The Ising ferromagnet in a field on the prismatic pentagonal lattice, from its Lee–Yang zeros

The infinite prismatic pentagonal lattice has sites A, B and C in each cell (r₁,r₂). The bonds are A–B, A–B(−1,0), A–C(0,−1), B–C, C–C(1,0) and their translates, where a bare letter means cell 0. Relative to all spins up, each bond of unlike spins has weight u = e^(−2βJ) = 2/5, and each down spin z = e^(−2βh) = 2/3. Bound p = lim (ln Z)/N per site.

Bounds, including that on the zeros' angle, are rounded outwards (lower ones down, upper ones up). Gaps come from the printed numbers.

By Lee and Yang all zeros lie at z = e^(iθ), so p is the mean of g(x) = ½ ln(1/9 + (2/3)x) over x = 2 − 2cos θ in [0, 4], and g's derivatives alternate in sign. The cluster expansion p = Σ bₖzᵏ gives cₖ = ⟨cos kθ⟩ = −k bₖ, and then ⟨x⟩ = 2 − 2c₁, ⟨x²⟩ = 6 − 8c₁ + 2c₂, and so on.

A cell has two sites of coordination 3 and one site of coordination 4, five bonds, no triangles and no four-rings. Expanding the density of down spins on Weitz's tree of self-avoiding walks gives, per cell of three sites:
3b₁ = 2u³ + u⁴, so c₁ = −32/625
3b₂ = 2u⁴ + 2u⁵ − 2u⁶ − 2u⁷ − (3/2)u⁸, so c₂ ≈ −0.03949
3b₃ = 2u⁵ + 5u⁶ − 4u⁷ − 11u⁸ − (10/3)u⁹ + 3u¹⁰ + 6u¹¹ + (10/3)u¹², so c₃ ≈ −0.02695
3b₄ = 2u⁶ + 10u⁷ + u⁸ − 38u⁹ − 28u¹⁰ + 30u¹¹ + 47u¹² + 18u¹³ − 14u¹⁴ − 20u¹⁵ − (35/4)u¹⁶, so c₄ ≈ −0.01925
3b₅ = 4u⁷ + 18u⁸ + 16u⁹ − 89u¹⁰ − 152u¹¹ + 88u¹² + 314u¹³ + 127u¹⁴ − (988/5)u¹⁵ − 235u¹⁶ − 54u¹⁷ + 66u¹⁸ + 70u¹⁹ + (126/5)u²⁰, so c₅ ≈ −0.01741
3b₆ = 10u⁸ + 36u⁹ + 40u¹⁰ − 184u¹¹ − (3233/6)u¹² + 82u¹³ + 1447u¹⁴ + (3014/3)u¹⁵ − (2547/2)u¹⁶ − 2072u¹⁷ − (1010/3)u¹⁸ + 1260u¹⁹ + (2063/2)u²⁰ + (376/3)u²¹ − 303u²² − 252u²³ − 77u²⁴, so c₆ ≈ −0.01612
The next cₖ are about −0.0149, −0.0144, −0.0136, −0.0126, −0.0122, −0.0117, −0.0113, −0.0109.

For k = 0, 1, …, the moments mₖ = ⟨xᵏ⟩ begin 1, 1314/625, 2472902/390625, then about 21.1161, 73.9158, 266.102. The means of (4 − x)xᵏ begin 1186/625, 812098/390625, then about 4.20645, 10.5484, 29.5610. These means, and the rules and series below, use the unrounded cₖ.

A Gauss, Radau or Lobatto rule replaces the spectrum by a few weighted nodes with the same moments up to order K, fixing none, one or both ends of x's range as nodes. The others are the roots of a polynomial that is orthogonal under the weight which vanishes at those ends. The rule integrates a Hermite interpolant of g, whose remainder has one sign, so rules with a node at 0 give lower bounds and the others upper bounds.
K = 1: Lobatto gives (593/1250) g(0) + (657/1250) g(4) ≈ −0.521 + 0.268, so p ≥ −0.253.
   Gauss gives g(1314/625), so p ≤ 0.207.
K = 2: Radau gives 0.3018 g(0) + 0.6982 g(3.011) ≈ −0.332 + 0.262, so p ≥ −0.070.
   Radau gives 0.6533 g(1.096) + 0.3467 g(4) ≈ −0.056 + 0.177, so p ≤ 0.121.
K = 3: Lobatto gives 0.2175 g(0) + 0.5198 g(2.023) + 0.2627 g(4) ≈ −0.239 + 0.098 + 0.134, so p ≥ −0.007.
   Gauss, from the roots of x² − 4.08604x + 2.25986, gives 0.4785 g(0.6595) + 0.5215 g(3.427) ≈ −0.1427 + 0.2278, so p ≤ 0.086.
K = 4: Radau, from the roots of x² − 5.031x + 5.106, gives 0.1682 g(0) + 0.4114 g(1.410) + 0.4204 g(3.621) ≈ −0.185 + 0.010 + 0.195, so p ≥ 0.020.
   Radau, from the roots of x² − 3.07964x + 1.15726, gives 0.3738 g(0.4381) + 0.4168 g(2.642) + 0.2094 g(4) ≈ −0.170 + 0.131 + 0.107, so p ≤ 0.068.

Gaps are relative to the last row's midpoint, p ≈ 0.0475, and some odd K are skipped.
K | p ≥ | p ≤ | gap/p
5 | 0.032 | 0.059 | 57%
6 | 0.039 | 0.055 | 34%
7 | 0.0427 | 0.0514 | 18%
8 | 0.0447 | 0.0498 | 11%
10 | 0.0465 | 0.0484 | 4.0%
12 | 0.04713 | 0.04782 | 1.5%
14 | 0.04736 | 0.04763 | 0.57%
These rules and 14 exact moments took 5 s. Up to K = 3 the lower rules don't beat the trivial p ≥ 0. The cluster expansion begins with about 0.03413 + 0.008775 + 0.002661 + 0.0009507 ≈ 0.04652. Over a range of z, until the bounds grow wide, K = 8 gives:
z | p ≥ | p ≤
1/10 | 0.005326 | 0.005327
1/4 | 0.014196 | 0.014198
1/2 | 0.03192 | 0.03233
2/3 | 0.0447 | 0.0498

The magnetization is M = ⟨(5/9)/(1/9 + (2/3)x)⟩. That function's derivatives have the opposite signs, so the K = 14 rules swap sides and give 0.8573 ≤ M ≤ 0.8651. The lowest node of the upper rule for p, x = 0.0566, proves that zeros come within 0.239 radians of z = 1.